Building Bazley's bound for ¹A′ and ³A′ in LiH₂³⁺ (triangle with sides R and 3R/2 at 90°, R = 1.25 bohr)

Two electrons move in the continuum around fixed nuclei: H(1) is a distance R from Li and H(2) is 3R/2 from it, at an angle of 90°, where R = 1.25. In atomic units Ĥ = h₁ + h₂ + 1/r₁₂, with h = −∇²/2 − 1/r_H(1) − 3/r_Li − 1/r_H(2). Energies omit the nuclear repulsion, 3/1.25 + 3/1.875 + 1/2.253 ≈ 4.444. The point group is Cs, with H(1) at (1.07, 0, 0), Li at (−0.10, −0.44, 0) and H(2) at (−0.76, 1.32, 0). In each of the sectors ¹A′ (totally symmetric) and ³A′, the levels are E₀ ≤ E₁ ≤ …, with each multiplet counted once. Which configurations carry the lower bound on E₀?

Bounds are rounded outwards (lower ones down, upper ones up). Gaps and percentages come from the printed numbers.

The states of h below −0.58 are counted by the eigenvalues above 1 of its Birman–Schwinger kernel. Expanding that in 1950 Sturmians, with a bound on the rest, shows that eigenvalue number 31 is at most 0.962, so there are only 30: 20×a′ + 10×a″. Gaussian orbitals |i⟩ approximate those, and 11×a′ + 4×a″ more, marked °, allow for correlation. Bounds on their residuals prove h ≥ Σ eᵢ|i⟩⟨i| − 0.58(1 − P), where P projects on all 45. These are the main ones used below, with their radius about the centre of charge, their mean inverse distance from each kind of centre (which shows where they sit) and their e:

orbital | √⟨r²⟩ | ⟨1/r_H(1)⟩ | ⟨1/r_Li⟩ | ⟨1/r_H(2)⟩ | e
1a′ | 0.715 | 0.83 | 2.98 | 0.54 | −5.849
2a′ | 1.37 | 1.29 | 0.95 | 0.59 | −2.757
3a′ | 1.52 | 0.70 | 0.77 | 0.99 | −2.542
4a′ | 2.0 | 0.53 | 0.85 | 0.41 | −1.986
6a′ | 2.4 | 0.55 | 0.49 | 0.53 | −1.391
7a′ | 2.5 | 0.55 | 0.54 | 0.42 | −1.306
8a′ | 2.9 | 0.47 | 0.46 | 0.36 | −1.232
10a′ | 3.9 | 0.31 | 0.42 | 0.27 | −1.014
20a′ | 6.4 | 0.20 | 0.25 | 0.18 | −0.616
24a′° | 3.5 | 0.55 | 0.68 | 0.39 | −0.239
26a′° | 2.6 | 1.33 | 0.79 | 0.77 | −0.167
31a′° | 1.2 | 0.82 | 3.92 | 0.53 | 3.285

Without repulsion a configuration has its bare energy, the sum of its e. A state with an electron outside P is only known to lie above −5.849 − 0.58 = −6.429, a ceiling on every bound from these orbitals. Bazley's projection restores part of the repulsion: by Cauchy–Schwarz, 1/r₁₂ is at least the operator that is (Q r₁₂ Q)⁻¹ on a set Q of configurations and 0 elsewhere, so that replacement lowers every level. A bound is set either by an eigenvalue of the matrix inside Q or by something left outside. Q starts from the lowest configuration. Each later step adds the lowest one outside if that holds the bound down, and otherwise the one that gains most at that step. The first few give a certificate: with their bare energies D on a diagonal and a rounded matrix M ≥ Q r₁₂ Q, completing squares in D + M⁻¹ − x leaves as many negative ones as there are eigenvalues below x. That is done with the exact M⁻¹ and shown rounded, without terms under 0.0005, and rounding M and x can leave it a little below the table's row for the same configurations. The conclusions use each table's last row, and not these short certificates.

¹A′ has 31·32/2 (a′⊗a′) + 14·15/2 (a″⊗a″) = 601 configurations. From above, 256 correlated Gaussians give −9.9866, which leaves 1.7114 to recover from bare (1a′)².

added to Q | its bare energy | bound set by | E₀ ≥ | recovered
(1a′)² | −5.849 − 5.849 = −11.698 | Q's matrix | −10.335 | 79.6%
1a′ 2a′ | −5.849 − 2.757 = −8.606 | Q's matrix | −10.310 | 81.1%
1a′ 4a′ | −5.849 − 1.986 = −7.835 | Q's matrix | −10.287 | 82.4%
1a′ 31a′° | −5.849 + 3.285 = −2.564 | Q's matrix | −10.263 | 83.8%
1a′ 10a′ | −5.849 − 1.014 = −6.863 | Q's matrix | −10.256 | 84.3%
1a′ 24a′° | −5.849 − 0.239 = −6.088 | Q's matrix | −10.247 | 84.8%
1a′ 20a′ | −5.849 − 0.616 = −6.465 | Q's matrix | −10.239 | 85.3%
all 601 |  | Q's matrix | −10.098 | 93.5%

For the first three, with x = −10.289:

rows of M | rows of M⁻¹, to four decimals | diagonal of D + M⁻¹ − x
0.734  −0.163  −0.166 | 1.4246  0.1495  0.1281 | 0.0156
−0.163  1.441  0.131 | 0.1495  0.7146  −0.0406 | 2.3976
−0.166  0.131  1.693 | 0.1281  −0.0406  0.6064 | 3.0604

The quadratic form is about 3.060(v₃ + 0.042v₁ − 0.013v₂)² + 2.397(v₂ + 0.063v₁)² + 0.0007v₁². Outside Q nothing is below 1a′ 3a′ at −8.391, so E₀ ≥ −10.289, against the table's −10.287.

³A′ has 31·30/2 (a′⊗a′) + 14·13/2 (a″⊗a″) = 556 configurations. From above, 256 correlated Gaussians give −7.8979, which leaves 0.7081 to recover from bare 1a′ 2a′.

added to Q | its bare energy | bound set by | E₀ ≥ | recovered
1a′ 2a′ | −5.849 − 2.757 = −8.606 | 1a′ 3a′ | −8.391 | 30.4%
1a′ 3a′ | −5.849 − 2.542 = −8.391 | Q's matrix | −7.968 | 90.1%
1a′ 7a′ | −5.849 − 1.306 = −7.155 | Q's matrix | −7.962 | 90.9%
1a′ 8a′ | −5.849 − 1.232 = −7.081 | Q's matrix | −7.957 | 91.7%
2a′ 4a′ | −2.757 − 1.986 = −4.743 | Q's matrix | −7.954 | 92.1%
1a′ 6a′ | −5.849 − 1.391 = −7.240 | Q's matrix | −7.951 | 92.5%
1a′ 26a′° | −5.849 − 0.167 = −6.016 | Q's matrix | −7.948 | 92.9%
all 556 |  | Q's matrix | −7.908 | 98.6%

For the first three, with x = −7.963:

rows of M | rows of M⁻¹, to four decimals | diagonal of D + M⁻¹ − x
1.556  −0.084  −0.213 | 0.6519  0.0297  0.0556 | 0.0089
−0.084  1.679  0.089 | 0.0297  0.5981  −0.0191 | 0.1701
−0.213  0.089  2.451 | 0.0556  −0.0191  0.4135 | 1.2215

The quadratic form is about 1.222(v₃ + 0.045v₁ − 0.016v₂)² + 0.170(v₂ + 0.180v₁)² + 0.0009v₁². Outside Q nothing is below 1a′ 4a′ at −7.835, so E₀ ≥ −7.963, against the table's −7.962.

Taking out of the full Q every configuration with an orbital of one symmetry lowers the bounds by:

orbitals | ¹A′ | ³A′
a′ | 1.600 (to bare (1a′)²) | 0.698 (to bare 1a′ 2a′)
a″ | 0.023 | 0.003

The full bounds took 46 s. In the vector that attains each (uncertified), the slack comes from the projected repulsion and from replacing h by e. Those two parts reach from the unrounded bound up to that vector's own true energy, and so need not add up to the gap to the Gaussians' upper bound. That gap is also given relative to the ionization energy (the ion's ground energy, from a separate trial function, less this level's upper bound: −5.847 + 9.986 = 4.139 for ¹A′, −5.847 + 7.897 = 2.050 for ³A′).

sector | leading weights | true − projected repulsion | ⟨h₁ + h₂⟩ − bare | gap
¹A′ | (1a′)² 0.978, 1a′ 2a′ 0.0094, 1a′ 4a′ 0.0056 | 1.6228 − 1.5049 = 0.1179 | 0.0084 | 0.1114 (2.7%)
³A′ | 1a′ 2a′ 0.934, 1a′ 3a′ 0.045 | 0.6624 − 0.6566 = 0.0058 | 0.0069 | 0.0101 (0.49%)